Casimir bounds for Fe₄ as a butterfly

All 4 sites are Fe³⁺ (s = 5/2). H = Σ J Sᵢ·Sⱼ over 5 bonds (model values, cm⁻¹):
J = 60 on 1–2
J = 40 on 1–3, 1–4, 2–3, 2–4
Bound E₀, the lowest of its 1296 energies, by splitting H into solvable pieces.

Bounds are rounded outwards (lower ones down, upper ones up). Gaps come from the printed bounds.

If H is a sum of pieces, E₀ is at least the sum of their lowest eigenvalues. S(A) sums the spins on the sites A, so S(A)² = Σ s(s+1) + 2Σ Sᵢ·Sⱼ. Two such spins of sizes a and b, coupled to c (written a ⊗ b → c), have S(A)·S(B) = [c(c+1) − a(a+1) − b(b+1)]/2. Images are under the 4 symmetries generated by (3 4) and (1 2).

Minimizing each bond, E₀ ≥ −60×(5/2)×(5/2 + 1) − 4×40×(5/2)×(5/2 + 1) = −1925. That would need S₁·S(2,3,4) = −3×8.75 = −26.25, below its minimum −21.25.

A star is a site with some of its neighbours. A linear program shares the couplings among stars:
  30 S₁·S(2,3,4) ≥ −30×(5/2)×(15/2 + 1) = −637.5; likewise S₂·S(1,3,4)
  10 S₁·S(3,4) ≥ −10×(5/2)×(5 + 1) = −150; likewise S₂·S(3,4)
Pairs in several pieces get their full J: 2×30 = 60 on 1–2; 30 + 10 = 40 on 1–3 (and pairs equivalent by symmetry). So E₀ ≥ −2×637.5 − 2×150 = −1575. No weights do better: ⟨Sᵢ·Sⱼ⟩ = −6.25 on 1–2; −7.5 on 1–3, 1–4, 2–3, 2–4 obeys all such inequalities at this energy. But it makes S(1,2,3)² = 26.25 + 2×(−6.25 − 2×7.5) = −16.25, below its minimum 0.75.

Adding triangles:
  15 S(1,2,3)² ≥ 15×(1/2)×(3/2) = 11.25; likewise S(1,2,4)²
  10 S₃·S(1,2) ≥ −10×(5/2)×(5 + 1) = −150; likewise S₄·S(1,2)
Pairs in several pieces get their full J: 2×30 = 60 on 1–2; 30 + 10 = 40 on 1–3 (and pairs equivalent by symmetry). Subtract the squares' s(s+1) terms, 90×8.75 = 787.5. So E₀ ≥ 2×11.25 − 2×150 − 787.5 = −1065. Bicliques such as S(1,2)·S(3,4) gain nothing.

S(A)², S(B)² and S(A)·S(B) commute, so mixed pieces are solvable too, bonded or not:
  40 S(1,2)·S(3,4) + 30 S(1,2)² is least at 4 ⊗ 5 → 1: 40×(−24) + 30×20 = −360
Subtract the squares' s(s+1) terms, 60×8.75 = 525. So E₀ ≥ −360 − 525 = −885.

Any state's mean energy bounds E₀ from above. A collinear state with 3, 4 down frustrates 1–2 and gives −4×250 + 375 = −625. In a coupled state Sᵢ acts as gᵢS(A) (projection theorem), with g = 1 at first. Joining A to B adds the energy K times the product S(A)·S(B), where K = Σ J gᵢgⱼ over the bonds between them:
  Align S(3,4) to 5: g = 1/2.
  S₁ with S₂, 5/2 ⊗ 5/2 → 4: product (20 − 8.75 − 8.75)/2 = 1.25, K = 60, energy 75; g scales by 1/2 and 1/2.
  S(1,2) with S(3,4), 4 ⊗ 5 → 1: product (2 − 20 − 30)/2 = −24, K = 4×40×(1/2)×(1/2) = 40, energy −960.
So E₀ ≤ 75 − 960 = −885, with S = 1.

method | certified E₀ | relative gap to −885.00
5 bonds | ≥ −1925.00 | 118%
+ 10 stars | ≥ −1575.00 | 78%
+ 2 triangles | ≥ −1065.00 | 20%
+ 1 biclique | ≥ −1065.00 | 20%
1 piece as above | ≥ −885.00 | 0
SDP, ⟨O†O⟩ ≥ 0 for O linear in the spins (3 moments, <0.1 s) | ≥ −991.67 | 12%
SDP, O quadratic (12 moments, <0.1 s) | ≥ −893.34 | 0.94%
collinear | ≤ −625.00 | 29%
coupled | ≤ −885.00 | 0

The bounds meet: E₀ = −885 cm⁻¹ exactly, and the coupled state minimizes every piece of the last split at once.